Density-matrix conditions for a six-site cluster with seven bonds in the extended Hubbard model

The six sites have one orbital each, and the seven bonds are 1–2–3–4–5, 2–5, 2–6 and 4–6. The Hamiltonian is H = −t Σ hᵢⱼ + U Σ nᵢ↑nᵢ↓ + V Σ (nᵢ − 1)(nⱼ − 1), where hᵢⱼ = Σσ (c†ᵢσ cⱼσ + h.c.) hops along a bond. Here t = 1, U = 3 and V = 1.5 on the bonds, so energies are in units of t.

We bound E₀, the lowest energy of this finite lattice model with six electrons and any spin, by minimizing ⟨H⟩ under conditions that every two-electron density matrix obeys. The dual solutions are verified in interval arithmetic.

Bounds are rounded outwards (lower ones down, upper ones up). Gaps, gains and their percentages come from the printed numbers, and those marked ≤ are rounded up.

The one-electron levels are ±2.558, ±0.677 and 0 (twice), so six free electrons leave an open shell, with two in the two orbitals at 0. The best determinant found, with Sᶻ = 1, gives E₀ ≤ −4.451 and a Lanczos vector of spin 1 over 400 determinants gives E₀ ≤ −4.713, a correlation energy of 0.262.

Averaged over spin rotations and the six permutations of the sites that preserve H, the one- and two-electron density matrices have 124 distinct entries, which fix ⟨H⟩ and are tied by ⟨Σnᵢ⟩ = 6 and ⟨c†c(Σnᵢ − 6)⟩ = 0. Condition D asks for ⟨A†A⟩ ≥ 0 for every combination A of products cc, which gives blocks of 21 singlet and 15 triplet pairs. Alone, it lets all 15 electron pairs take the ground state of two electrons with the one-body terms divided by 5, after the products of charges are expanded. That energy is at least −2.2867 for a singlet and −2.2607 for a triplet, so E₀ ≥ 10.5 + 15×(−2.2867) = −23.8005. This puts 3.51 electrons in one orbital.

Q does the same for c†c†, and G for c†c less a constant, with 36 charge and 36 spin operators. T1 and T2 ask for ⟨A†A + AA†⟩ ≥ 0 with A made of ccc or of c†cc, in which three-electron terms cancel; T2 has 216 spin-½ and 90 spin-3/2 operators. Symmetry splits the blocks further.

conditions | largest block | seconds | E₀ ≥ | gap/correlation energy
DQ | 16 | 0.04 | −10.580 | 2239%
DG | 26 | 0.08 | −4.915 | 77%
DQG | 26 | 0.1 | −4.903 | 73%
DQG + T1 | 45 | 0.2 | −4.786 | 28%
DQG + T2 terms within a bond | 35 | 0.1 | −4.903 | 73%
DQG + T2 terms on any two sites | 68 | 0.2 | −4.875 | 62%
DQG + T1 + T2 | 140 | 1 | −4.759 | 18%

The optima found violate the missing conditions by these lowest eigenvalues, for A with a unit vector of coefficients over distinct products of spin orbitals.

optimum | Q (singlet, triplet) | G (charge, spin) | T1 (spin ½, 3/2) | T2 (spin ½, 3/2)
D | −2.0, −2.0 | −5.8, −7.0 | −2.0, −2.0 | −7.0, −7.0
DQ | imposed | −1.8, −0.91 | −0.50, −0.10 | −1.8, −0.95
DG | −0.059, ≥ 0 | imposed | −0.067, −0.017 | −0.086, −0.031
DQG | imposed | imposed | −0.028, −0.016 | −0.030, −0.030
DQG + T1 | imposed | imposed | imposed | −0.0096, −0.010

A most violated T2 operator at the DQG optimum has 4%, 69% and 27% of its weight on one, two and three sites. Of the 0.144 that T1 and T2 gain together, T1 alone brings 81% and T2 within bonds 0%. Taking one block out of DQG lowers its unrounded bound by 3.472 for G's charge block, 0.499 for G's spin block, 0.012 for D's singlets and 0.012 for Q's singlets, and by under 0.001 for D's triplets or Q's triplets. Some of the uncertified optimal moments compare with the symmetry-averaged trial state's as follows.

moment | DQ | DQG | all five | trial state
⟨n₁↑n₁↓⟩ | 0.010 | 0.138 | 0.149 | 0.159
⟨n₂↑n₂↓⟩ | 0.033 | 0.220 | 0.205 | 0.198
⟨n₃↑n₃↓⟩ | 0.025 | 0.097 | 0.098 | 0.097
⟨n₄↑n₄↓⟩ | 0.031 | 0.217 | 0.192 | 0.191
⟨h₁₂⟩ | 0.088 | 1.461 | 1.544 | 1.623
⟨h₂₃⟩ | 0.155 | 0.582 | 0.568 | 0.548
⟨h₃₄⟩ | 0.159 | 0.896 | 0.916 | 0.940
⟨S₁·S₂⟩ | −0.019 | −0.350 | −0.362 | −0.383
⟨S₂·S₃⟩ | −0.031 | −0.079 | −0.077 | −0.072
⟨S₃·S₄⟩ | −0.032 | −0.167 | −0.184 | −0.186
natural occupation 2 | 1.039 | 1.804 | 1.840 | 1.888
natural occupation 3 | 1.000 | 1.000 | 1.000 | 1.000
natural occupation 4 | 1.000 | 1.000 | 1.000 | 1.000
natural occupation 5 | 0.961 | 0.196 | 0.160 | 0.112

As the electron number N varies, the first three rungs give these lower bounds.

N | best determinant | trial spin | E₀ ≤ | DQ | DG | DQG | last gap/correlation energy
2 | −2.11153 | 0 | −2.35631 | −2.35633 | −2.35632 | −2.35632 | ≤0.01%
3 | −5.680 | 1/2 | −5.724 | −5.809 | −5.769 | −5.739 | 34%
4 | −7.551 | 0 | −7.590 | −8.003 | −7.603 | −7.602 | 31%
5 | −6.005 | 1/2 | −6.049 | −9.786 | −6.144 | −6.140 | 207%
6 | −4.451 | 1 | −4.713 | −10.580 | −4.915 | −4.903 | 73%
7 | −3.005 | 1/2 | −3.049 | −6.786 | −3.527 | −3.140 | 207%
8 | −1.551 | 0 | −1.590 | −2.003 | −1.626 | −1.602 | 31%